A lower bound on the ¹S energy of S¹⁴⁺, starting from three moments of the distance between electrons

In S¹⁴⁺, N = 2 electrons move around a fixed nucleus of charge Z = 16. In atomic units their nonrelativistic Hamiltonian is H = h₁ + h₂ + 1/r₁₂, with h = −½∇² − Z/r. We bound E, the lowest energy with total spin S = 0, orbital angular momentum L = 0 and even parity, in the continuum and not just in a basis set. H conserves those and the z components of S and L, so we fix them all. States and levels of H always mean those of this sector. Working is shown rounded, but the final bounds have been verified in interval arithmetic from the exact integrals. Bounds on E are rounded outwards, and the windows between them come from the printed numbers. Some other working uses unrounded values, so its last digits may not match, and a number printed as zero may only be small.

Shells and pairs
The levels of h are −Z²/2n², which is −128 for the K shell (1s) and −32 for the L shell (2s and 2p). Call everything orthogonal to them external, or X. There h ≥ −Z²/18 = −14.22. The lowest occupation of the shells is K², with a one-electron energy of −Z² = −256. Its only ¹S term comes from the configuration 1s².

The mean of any function of r₁₂ in a pair state is a combination of the direct and exchange radial integrals F^k and G^k of its k-th Legendre component. For Z = 1 these are:
integral | r₁₂ | 1/r₁₂ | 1/r₁₂²
F⁰(1s,1s) | 35/16 | 5/8 | 2/3

They scale as 1/Z, Z and Z². Here are the pair states at Z = 16, with the mean number of pairs that the ¹S term has in each.
pair | number | integrals | ⟨r₁₂⟩ | ⟨1/r₁₂⟩ | ⟨1/r₁₂²⟩
1s² ¹S | 1 | F⁰ | 0.1367 | 10.00 | 170.7

The upper bound
Summed over the pairs, the repulsion is 10.00, so the hydrogenic state has the energy −246.00. With Z − q in place of Z in its orbitals, it has −(Z² − q²) + 0.6250(Z − q). That is least at q = 0.312, and gives E ≤ −246.09.

A first lower bound
Bazley's inequality says that 1/r₁₂ ≥ Π(Π r₁₂ Π)⁻¹Π for any projector Π on pair states. Take Π to project on the KK pair state. The resulting Hamiltonian conserves the occupation of the shells. A pair within Π keeps a repulsion of 1/⟨r₁₂⟩. All other pairs keep nothing.

In K² the repulsion kept is 7.31, which gives an energy of −248.69. Each other occupation that occurs in the sector has a floor under its energy.
occupation | floor
KL | −160.00
KX | −142.22
L² | −64.00
LX | −46.22
X² | −28.44
Every floor is higher, so E ≥ −248.69.

Spending the spare energy
The other occupations have energy to spare, and we can trade it for more repulsion in the lowest one. Write V = 1/r₁₂, W = Π(Π r₁₂ Π)⁻¹Π and Q = 1 − Π. Bazley's inequality loses Δ = ΠVΠ − W. For any operator Y, expanding (1 − r₁₂Y)†V(1 − r₁₂Y) ≥ 0 gives V ≥ Y + Y† − Y†r₁₂Y. With Y = (1 − τ)W + τVΠ, that is V ≥ ΠVΠ − (1 − τ)²Δ + τ(QVΠ + ΠVQ). The last term takes the pair out of Π, and we remove it by completing a square with any κ > 0:
V ≥ ΠVΠ − (1 − τ)²Δ − τ²σ²/κ − κQ, where σ² = ΠV²Π − (ΠVΠ)².
The best τ is Δκ/(Δκ + σ²), which recovers τΔ. In return, a pair that is outside Π now attracts with strength κ.

For example, 1s² ¹S has Δ = 10.00 − 1/0.1367 = 2.69 and σ² = 170.7 − 10.00² = 70.7. For small κ a class of pairs recovers about κΔ²/σ². Q can be divided as well. Let a pair with both electrons external pay κ′ in place of κ. If σ′² is the share of σ² that comes from such states, then σ²/κ becomes (σ² − σ′²)/κ + σ′²/κ′. Finding σ′² takes further exact integrals, beyond the three moments. Summed over the pairs:
pairs | Δ | σ² | σ′² | Δ²/σ²
KK | 2.69 | 70.7 | 49.0 | 0.10

Each other occupation pays for every pair whose removal leaves the same shells as removing a pair from K². Its spare energy, the height of its floor above −248.69, has to cover both that payment and the gain in the bound.
occupation | spare energy | payment
KL | 88.69 | κ
KX | 106.5 | κ
L² | 184.7 | κ
LX | 202.5 | κ
X² | 220.2 | κ′

We optimize the prices in several forms, to two digits, and note which occupation has the least left over.
form | κ | κ′ | least left over | gain
all equal | 86 | 86 | KL | 2.06
all free | 86 | 210 | KL | 2.27

The proof
KK pairs: σ²/κ is 21.6/86 + 49.0/210 = 0.485, so take τ = 0.85 ≈ 2.69/(2.69 + 0.485). The loss is 0.15²·2.69 + 0.85²·0.485 = 0.411.
So K² keeps a repulsion of 10.00 − 0.41 = 9.59, for an energy of −246.41. After paying, the lowest other floors are −160.00 − 86 = −246.00 for KL, −28.44 − 210 = −238.44 for X² and −142.22 − 86 = −228.22 for KX.

Result
−246.42 ≤ E ≤ −246.09. The window of 0.33 is 3.3% of the hydrogenic state's repulsion, where Bazley's inequality alone left 2.60.